Klein–Gordon levels of a spinless particle in a half-screened charge, from both sides

In the continuum in two dimensions (ħ = c = 1, unit mass), (E − V)²ψ = (1 − ∇²)ψ with V = −0.225(1 + e^(−0.2r))/r. The less singular solution is taken at r = 0. Bound the lowest positive E for |m| = 1, |m| = 2 and |m| = 3. Errors are relative to the binding energy 1 − E.

Bounds are rounded outwards (lower ones down, upper ones up). Errors come from the printed numbers.

In each sector, and for any φ(r), completing a square gives 1 − ∇² ≥ M = 1 + φ′ + (2|m| + 1)φ/r − φ². A solution needs (E − V)² ≥ M somewhere, and V ≤ 0, so E ≥ inf L with L = V + √M. From above, a trial energy E < 1 is at or above the level once ⟨(E − V)²⟩ ≥ 1 + ⟨p²⟩ in some state, so any reduced radial function u gives E ≤ ⟨V⟩ + √(1 + ⟨p²⟩ − ⟨V²⟩ + ⟨V⟩²). From a simple start, and with coefficients from convex optimization, each step adds the term that does best and can be rounded and proved in interval arithmetic, with near ties going to the shorter formula. A few of the others, picked by rank, are compared with it, using unrounded and uncertified optima. The tables give L at a few radii, the lower bound's error, and the time to round and prove it. Errors are measured from the middle of a validated node count's interval.

Take |m| = 1. As V ≥ −0.45/r, N = ½ + √(1 − 0.2025) ≈ 1.39303 gives E ≥ N/√(N² + 0.2025) ≥ 0.9515 (119%).
1. With φ = 0.35/r + 0.23, M = 0.5775/r² + 0.529/r + 0.9471 and L ≥ 0.9731, tightest at r ≈ 2.9 and ∞.
2. Adding r/(10 + r) removes 98% of the error. That gain would be 98% as large with 1/(20 + r) and 43% with r e^(−r). With φ = 0.107/r + 0.306 − 0.117r/(10 + r), M = 0.202551/r² + 0.852516/r + 0.906364 − 0.442962/(10 + r) + 0.071604r/(10 + r) + 0.117r/(10 + r)² − 0.013689r²/(10 + r)² and L ≥ 0.977827, tightest at r ≈ 3.5 and 13.
3. Adding e^(−0.5r) removes 74% of the error. That gain would be 95% as large with r e^(−r) and 64% with r e^(−0.2r). With φ = 0.107/r + 0.3074 − 0.12117r/(10 + r) − 0.0061e^(−0.5r), φ′ + 3φ/r = 0.214/r² + 0.9222/r − 0.12117(40 + 3r)/(10 + r)² + 0.00305(r − 6)e^(−0.5r)/r and L ≥ 0.977882, tightest at r ≈ 3.1 and 8.9.
4. Adding r/√(100 + r²) removes 56% of the error. That gain would be 97% as large with r e^(−0.05r) and 4.6% with e^(−0.1r). With φ = 0.1075/r + 0.3057 − 0.1r/(10 + r) − 0.00517e^(−0.5r) − 0.012193r/√(100 + r²), φ′ + 3φ/r = 0.215/r² + 0.9171/r − 0.1(40 + 3r)/(10 + r)² + 0.002585(r − 6)e^(−0.5r)/r − 0.012193(400 + 3r²)/(100 + r²)^(3/2) and L ≥ 0.9778926, tightest at r ≈ 4.7 and 12.
A node count gives 0.97790103 < E < 0.97790104.
step | L(1) | L(3.4) | L(6.6) | L(11) | L(20) | error | time
1 | 1.0238 | 0.9739 | 0.9769 | 0.9773 | 0.9760 | 22% | 50 ms
2 | 0.97950 | 0.977828 | 0.977883 | 0.977837 | 0.977980 | 0.34% | 0.1 s
3 | 0.977920 | 0.977882 | 0.977887 | 0.977891 | 0.978176 | 0.086% | 0.2 s
4 | 0.9778956 | 0.9778977 | 0.9778966 | 0.9778932 | 0.9779949 | 0.038% | 0.4 s
u = r^(3/2) e^(−0.28r) has ⟨p²⟩ = 49/625 = 0.0784, ⟨V⟩ = −201663/3429500 ≈ −0.058802 and ⟨V²⟩ ≈ 0.006420, so the root is about 1.037033 and E ≤ 0.97824 (1.5%). u = r^1.32 e^(−0.245r) has ⟨p²⟩ ≈ 0.07819221, ⟨V⟩ ≈ −0.05867865 and ⟨V²⟩ ≈ 0.00706532, so the root is about 1.03661472 and E ≤ 0.977937 (0.16%). The Schrödinger level, near 0.97998 with its rest mass, is too high by about 9.4%.

Take |m| = 2. As V ≥ −0.45/r, N = ½ + √(4 − 0.2025) ≈ 2.44872 gives E ≥ N/√(N² + 0.2025) ≥ 0.9835 (281%).
1. With φ = 0.38/r + 0.0861, M = 1.3756/r² + 0.365064/r + 0.99258679 and L ≥ 0.995617, tightest at r ≈ 8.3 and 28.
2. Adding r/√(100 + r²) removes 76% of the error. That gain would be 91% as large with r e^(−0.2r). With φ = 0.052/r + 0.18 − 0.08717r/√(100 + r²), M = 0.205296/r² + 0.88128/r + 0.9676 − 0.51395432/√(100 + r²) + 0.0313812r/√(100 + r²) − 0.0075986089r²/(100 + r²) + 0.08717r²/(100 + r²)^(3/2) and L ≥ 0.995658, tightest at r ≈ 12 and 33.
3. Adding r e^(−0.2r) removes 88% of the error. That gain would be 45% as large with e^(−0.1r). With φ = 0.115/r + 0.139 − 0.04667r/√(100 + r²) + 0.003416r e^(−0.2r), φ′ + 5φ/r = 0.46/r² + 0.695/r − 0.23335(120 + r²)/(100 + r²)^(3/2) + 0.0006832(30 − r)e^(−0.2r) and L ≥ 0.9956691, tightest at r ≈ 16 and 38.
A node count gives 0.995670634 < E < 0.995670635.
step | L(8) | L(17) | L(28) | L(43) | L(70) | error | time
1 | 0.995621 | 0.995690 | 0.995617 | 0.995676 | 0.995827 | 1.2% | 60 ms
2 | 0.995822 | 0.995669 | 0.995660 | 0.995663 | 0.995680 | 0.29% | 0.1 s
3 | 0.9956730 | 0.9956692 | 0.9956701 | 0.9956696 | 0.9956800 | 0.035% | 0.3 s
u = r^(5/2) e^(−0.1r) has ⟨p²⟩ = 0.01, ⟨V⟩ = −297/32000 ≈ −0.0092813 and ⟨V²⟩ = 737/6400000 ≈ 0.0001152, so the root is about 1.0049731 and E ≤ 0.995692 (0.49%). u = r^2.19 e^(−0.089r) has ⟨p²⟩ ≈ 0.010369146, ⟨V⟩ ≈ −0.009481553 and ⟨V²⟩ ≈ 0.000127365, so the root is about 1.005152566 and E ≤ 0.99567102 (0.0089%).

Take |m| = 3. As V ≥ −0.45/r, N = ½ + √(9 − 0.2025) ≈ 3.46606 gives E ≥ N/√(N² + 0.2025) ≥ 0.99167 (301%).
1. With φ = 0.19/r + 0.0624, M = 1.1039/r² + 0.413088/r + 0.99610624 and L ≥ 0.997897, tightest at r ≈ 59.
2. Adding r/(100 + r²) removes 95% of the error. That gain would be 99% as large with r/√(2500 + r²). With φ = 0.42/r + 0.06442 − 0.4076r/(100 + r²), M = 2.3436/r² + 0.3968272/r + 0.9958500636 − 2.918416/(100 + r²) + 0.052515184r/(100 + r²) + 0.64906224r²/(100 + r²)² and L ≥ 0.9979226, tightest at r ≈ 52.
3. Adding r/√(2500 + r²) removes 52% of the error. That gain would be 95% as large with e^(−0.05r). With φ = 0.38/r + 0.0604 − 0.2938r/(100 + r²) + 0.003688r/√(2500 + r²), φ′ + 7φ/r = 2.28/r² + 0.4228/r − 0.5876(400 + 3r²)/(100 + r²)² + 0.003688(20000 + 7r²)/(2500 + r²)^(3/2) and L ≥ 0.99792323, tightest at r ≈ 44 and 93.
A node count gives 0.9979238085 < E < 0.9979238086.
step | L(20) | L(40) | L(59) | L(84) | L(100) | error | time
1 | 0.998257 | 0.997928 | 0.997897 | 0.997911 | 0.997924 | 1.3% | 50 ms
2 | 0.9979263 | 0.9979237 | 0.9979227 | 0.9979234 | 0.9979236 | 0.058% | 0.1 s
3 | 0.99792710 | 0.99792337 | 0.99792349 | 0.99792328 | 0.99792326 | 0.028% | 0.3 s
u = r^(7/2) e^(−0.065r) has ⟨p²⟩ = 0.004225, ⟨V⟩ ≈ −0.004184724 and ⟨V²⟩ ≈ 0.000020527, so the root is about 1.002108769 and E ≤ 0.99792405 (0.012%). u = r^3.42 e^(−0.0635r) has ⟨p²⟩ ≈ 0.0042234774, ⟨V⟩ ≈ −0.0041841096 and ⟨V²⟩ ≈ 0.0000206093, so the root is about 1.0021079657 and E ≤ 0.997923857 (0.0023%).

Without the node counts, the best bounds above put the steps from one of these levels to the next between 0.017732 and 0.017779, and between 0.0022522 and 0.0022548.